Checking a proposed bound for a multi-spin Ising model in a transverse field on an open chain of four sites

Each site has a spin ½ with Pauli matrices X, Y, Z, and a string is a product of these. A bound on the lowest eigenvalue E₀ is claimed by adding the numbered lines. Is the proof sound, and is the claim true?
  (a) H = −Z₁Z₂Z₃ − Z₂Z₃Z₄ − 2X₁ − X₂ − X₃ − 2X₄
    (1) −2X₁ − Z₁Z₂Z₃ ≥ −√5, as these anticommute
    (2) −X₂ ≥ −1
    (3) −X₃ ≥ −1
    (4) −2X₄ − Z₂Z₃Z₄ ≥ −√5, as these anticommute
    Claim: E₀ ≥ −2 − 2√5
  (b) H = −4Z₁Z₂Z₃ − 4Z₂Z₃Z₄ − 4X₁ − X₂ − X₃ − 4X₄
    (1) −4X₁ − 4Z₁Z₂Z₃ ≥ −4√2, as these anticommute
    (2) −X₂ ≥ −1
    (3) −X₃ ≥ −1
    (4) −4X₄ − 4Z₂Z₃Z₄ ≥ −4√2, as these anticommute
    Claim: E₀ ≥ −2 − 8√2
  (c) H = Z₁Z₂Z₃ + Z₂Z₃Z₄ − 4X₁ − 4X₂ − 4X₃ − 4X₄
    (1) −X₁ ≥ −1
    (2) −4X₂ ≥ −4
    (3) −4X₃ + Z₁Z₂Z₃ ≥ −√17, as these anticommute
    (4) −4X₄ + Z₂Z₃Z₄ ≥ −√17, as these anticommute
    Claim: E₀ ≥ −5 − 2√17

Proved bounds are rounded outwards (lower ones down, upper ones up). Percentages come from the rounded numbers as printed.

(a) Line by line:
(1) (−2X₁ − Z₁Z₂Z₃)² = 5, so the minimum is −√5.
(2) (−X₂)² = 1, so the minimum is −1.
(3) (−X₃)² = 1, so the minimum is −1.
(4) (−2X₄ − Z₂Z₃Z₄)² = 5, so the minimum is −√5.
The left sides add up to H. So the proof is sound, and E₀ ≥ −2 − 2√5 ≥ −6.4722.

For an upper bound, start from the state with X₁ = X₂ = X₃ = X₄ = 1. With c = cos θ and s = sin θ, U = exp(iθG/2) has U†PU = cP + i·sPG if P anticommutes with G. Apply U in turn for
  G = Z₂Z₃Y₄, c₁ = 24/25, s₁ = 7/25
  G = Y₁Z₂Z₃, c₂ = 24/25, s₂ = 7/25
Only products of the fixed strings have nonzero means in the starting state, so ⟨Z₁Z₂Z₃⟩ = s₂ = 7/25, ⟨Z₂Z₃Z₄⟩ = s₁ = 7/25, ⟨X₁⟩ = c₂ = 24/25, ⟨X₂⟩ = ⟨X₃⟩ = c₁c₂ = 576/625, ⟨X₄⟩ = c₁ = 24/25. This gives ⟨H⟩ = −7/25 − 7/25 − 2·(24/25) − 576/625 − 576/625 − 2·(24/25) = −6.2432.

Hence −6.4722 ≤ E₀ ≤ −6.2432, a gap of 3.7% of the trial energy's depth below the spectrum's mean (at 0). Numerically (uncertified) E₀ ≈ −6.2498, so the lower bound has 97% of the slack.

(b) Line by line:
(1) (−4X₁ − 4Z₁Z₂Z₃)² = 32, so the minimum is −4√2.
(2) (−X₂)² = 1, so the minimum is −1.
(3) (−X₃)² = 1, so the minimum is −1.
(4) (−4X₄ − 4Z₂Z₃Z₄)² = 32, so the minimum is −4√2.
The left sides add up to H. So the proof is sound, and E₀ ≥ −2 − 8√2 ≥ −13.3138.

For an upper bound, start from the state with X₁ = X₂ = X₃ = X₄ = 1. Apply U in turn for
  G = Z₁Y₂Z₃, c₁ = 4/5, s₁ = 3/5
  G = Z₂Z₃Y₄, c₂ = 4/5, s₂ = 3/5
Then ⟨Z₁Z₂Z₃⟩ = s₁ = 3/5, ⟨Z₂Z₃Z₄⟩ = s₂ = 3/5, ⟨X₁⟩ = c₁ = 4/5, ⟨X₂⟩ = ⟨X₃⟩ = c₁c₂ = 16/25, ⟨X₄⟩ = c₂ = 4/5. This gives ⟨H⟩ = −4·(3/5) − 4·(3/5) − 4·(4/5) − 16/25 − 16/25 − 4·(4/5) = −12.48.

Hence −13.3138 ≤ E₀ ≤ −12.48, a gap of 6.7% of the trial energy's depth below the spectrum's mean (at 0). Numerically E₀ ≈ −12.5048, so the lower bound has 97% of the slack.

(c) Line by line:
(1) (−X₁)² = 1, so the minimum is −1.
(2) (−4X₂)² = 16, so the minimum is −4.
(3) (−4X₃ + Z₁Z₂Z₃)² = 17, so the minimum is −√17.
(4) (−4X₄ + Z₂Z₃Z₄)² = 17, so the minimum is −√17.
The left sides add up to H − (−3X₁), not to H. With the missing term bounded by its size, the argument proves only E₀ ≥ −1 − 4 − √17 − √17 − 3 = −8 − 2√17 ≥ −16.2463, against the claimed −5 − 2√17 ≈ −13.2462.

For an upper bound, take the state with X₁ = X₂ = X₃ = X₄ = 1. Only products of the fixed strings have nonzero means, so ⟨Z₁Z₂Z₃⟩ = ⟨Z₂Z₃Z₄⟩ = 0. This gives ⟨H⟩ = −4 − 4 − 4 − 4 = −16. That is below the claimed bound, so the claim is false.

Hence −16.2463 ≤ E₀ ≤ −16, a gap of 1.5% of the trial energy's depth below the spectrum's mean (at 0). Numerically E₀ ≈ −16.0835, so the lower bound has 66% of the slack.